Temple's inequality for two electrons on a square with a triangular roof

The bonds ⟨ij⟩ are 1–2, 1–4, 1–5, 2–3, 2–5, 3–4. An up and a down electron hop with amplitude −t, and have energy U on the same site and V on bonded sites. Enclose the lowest eigenvalue E₀ for
  (a) t = 3; U = 12; V = 1
  (b) t = 1; U = −4; V = −1

Bounds on energies and overlaps are rounded outwards (lower ones down, upper ones up). Percentages come from the rounded numbers as printed.

(a) Let ψ depend on the particles' sites, in the order named. No off-diagonal element is positive, so by Perron–Frobenius some ground state is nonnegative and has every symmetry. Up to the site permutation (1 2)(3 4), and exchanging the electrons, the amplitudes (with their weights) are ψ₁ on [1,1] (2), ψ₂ on [1,2] (2), ψ₃ on [1,3] (4), ψ₄ on [1,4] (4), ψ₅ on [1,5] (4), ψ₆ on [3,3] (2), ψ₇ on [3,4] (2), ψ₈ on [3,5] (4), ψ₉ on [5,5] (1). The weight w counts the configurations that share an amplitude. H is symmetric for the squared norm Σ wψ², and ⟨H⟩ = Σ wψ(Hψ)/Σ wψ². On the amplitudes, H acts as
  (Hψ)₁ = 12ψ₁ − 6ψ₂ − 6ψ₄ − 6ψ₅
  (Hψ)₂ = −6ψ₁ + ψ₂ − 6ψ₃ − 6ψ₅
  (Hψ)₃ = −3ψ₂ − 6ψ₄ − 3ψ₇ − 3ψ₈
  (Hψ)₄ = −3ψ₁ − 6ψ₃ + ψ₄ − 3ψ₆ − 3ψ₈
  (Hψ)₅ = −3ψ₁ − 3ψ₂ − 2ψ₅ − 3ψ₈ − 3ψ₉
  (Hψ)₆ = −6ψ₄ + 12ψ₆ − 6ψ₇
  (Hψ)₇ = −6ψ₃ − 6ψ₆ + ψ₇
  (Hψ)₈ = −3ψ₃ − 3ψ₄ − 3ψ₅ − 3ψ₈
  (Hψ)₉ = −12ψ₅ + 12ψ₉

Delete row and column 3. What is left maps (3, 4, 2, 5, 1, 1, 3, 3) to (−30, −44, −19, −49, −6, −5, −30, −24), so none of its levels is below the smallest entry-by-entry ratio of the second vector to the first (Barta). By interlacing, the second level of these equations is at least β = −11. Then ⟨(H − E₀)(H − β)⟩ ≥ 0 gives E₀ ≥ ⟨H⟩ − σ²/(β − ⟨H⟩), for a state of variance σ² with ⟨H⟩ < β (Temple), while E₀ ≤ ⟨H⟩.

ψ = (2, 4, 4, 3, 3, 1, 2, 3, 1) has Hψ = (−36, −50, −45, −39, −36, −18, −28, −39, −24), and
  ⟨ψ|ψ⟩ = 8 + 32 + 64 + 36 + 36 + 2 + 8 + 36 + 1 = 223
  ⟨ψ|Hψ⟩ = −144 − 400 − 720 − 468 − 432 − 36 − 112 − 468 − 24 = −2804
  ⟨Hψ|Hψ⟩ = 2592 + 5000 + 8100 + 6084 + 5184 + 648 + 1568 + 6084 + 576 = 35836
So ⟨H⟩ = −2804/223 ≤ −12.5739 and σ² = 35836/223 − (2804/223)² ≈ 2.5943. In terms of the three sums, Temple's bound is (β⟨ψ|Hψ⟩ − ⟨Hψ|Hψ⟩)/(β⟨ψ|ψ⟩ − ⟨ψ|Hψ⟩), so E₀ ≥ [−11·(−2804) − 35836]/[−11·223 + 2804] = −128/9 ≥ −14.2223.

ψ = (8, 13, 12, 10, 10, 4, 7, 10, 5) has Hψ = (−102, −167, −150, −128, −128, −54, −89, −126, −60), and
  ⟨ψ|ψ⟩ = 128 + 338 + 576 + 400 + 400 + 32 + 98 + 400 + 25 = 2397
  ⟨ψ|Hψ⟩ = −1632 − 4342 − 7200 − 5120 − 5120 − 432 − 1246 − 5040 − 300 = −30432
  ⟨Hψ|Hψ⟩ = 20808 + 55778 + 90000 + 65536 + 65536 + 5832 + 15842 + 63504 + 3600 = 386436
So ⟨H⟩ = −30432/2397 ≤ −12.6958 and σ² = 386436/2397 − (30432/2397)² ≈ 0.0314. Then E₀ ≥ [−11·(−30432) − 386436]/[−11·2397 + 30432] ≥ −12.7144. This state's squared overlap with the ground state is at least (β − ⟨H⟩)/(β − E₀) (Eckart), and so by the lower bound at least 0.989.

Hence −12.7144 ≤ E₀ ≤ −12.6958, a gap of 0.15% of the trial energy's depth below the best unsymmetrized configuration (at 0). Numerically (uncertified) E₀ ≈ −12.6977, so the lower bound has 90% of the slack.

(b) Now
  (Hψ)₁ = −4ψ₁ − 2ψ₂ − 2ψ₄ − 2ψ₅
  (Hψ)₂ = −2ψ₁ − ψ₂ − 2ψ₃ − 2ψ₅
  (Hψ)₃ = −ψ₂ − 2ψ₄ − ψ₇ − ψ₈
  (Hψ)₄ = −ψ₁ − 2ψ₃ − ψ₄ − ψ₆ − ψ₈
  (Hψ)₅ = −ψ₁ − ψ₂ − 2ψ₅ − ψ₈ − ψ₉
  (Hψ)₆ = −2ψ₄ − 4ψ₆ − 2ψ₇
  (Hψ)₇ = −2ψ₃ − 2ψ₆ − ψ₇
  (Hψ)₈ = −ψ₃ − ψ₄ − ψ₅ − ψ₈
  (Hψ)₉ = −4ψ₅ − 4ψ₉

Delete row and column 2. What is left maps (5, 2, 3, 3, 5, 3, 2, 5) to (−32, −11, −19, −18, −32, −17, −10, −32), so β = −32/5.

ψ = (4, 2, 1, 1, 2, 2, 1, 1, 3) has Hψ = (−26, −16, −6, −10, −14, −12, −7, −5, −20), and
  ⟨ψ|ψ⟩ = 32 + 8 + 4 + 4 + 16 + 8 + 2 + 4 + 9 = 87
  ⟨ψ|Hψ⟩ = −208 − 64 − 24 − 40 − 112 − 48 − 14 − 20 − 60 = −590
  ⟨Hψ|Hψ⟩ = 1352 + 512 + 144 + 400 + 784 + 288 + 98 + 100 + 400 = 4078
So ⟨H⟩ = −590/87 ≤ −6.7816 and σ² = 4078/87 − (590/87)² ≈ 0.8833. Then E₀ ≥ [−(32/5)·(−590) − 4078]/[−(32/5)·87 + 590] = −755/83 ≥ −9.0964.

ψ = (12, 7, 3, 4, 6, 5, 3, 2, 8) has Hψ = (−82, −49, −20, −29, −41, −34, −19, −15, −56), and
  ⟨ψ|ψ⟩ = 288 + 98 + 36 + 64 + 144 + 50 + 18 + 16 + 64 = 778
  ⟨ψ|Hψ⟩ = −1968 − 686 − 240 − 464 − 984 − 340 − 114 − 120 − 448 = −5364
  ⟨Hψ|Hψ⟩ = 13448 + 4802 + 1600 + 3364 + 6724 + 2312 + 722 + 900 + 3136 = 37008
So ⟨H⟩ = −5364/778 = −2682/389 ≤ −6.8946 and σ² = 37008/778 − (5364/778)² ≈ 0.0326. Then E₀ ≥ [−(32/5)·(−5364) − 37008]/[−(32/5)·778 + 5364] = −3348/481 ≥ −6.9605. This state's squared overlap with the ground state is at least 0.882.

Hence −6.9605 ≤ E₀ ≤ −6.8946, a gap of 2.3% of the trial energy's depth below the best unsymmetrized configuration (at −4). Numerically E₀ ≈ −6.9004, so the lower bound has 91% of the slack.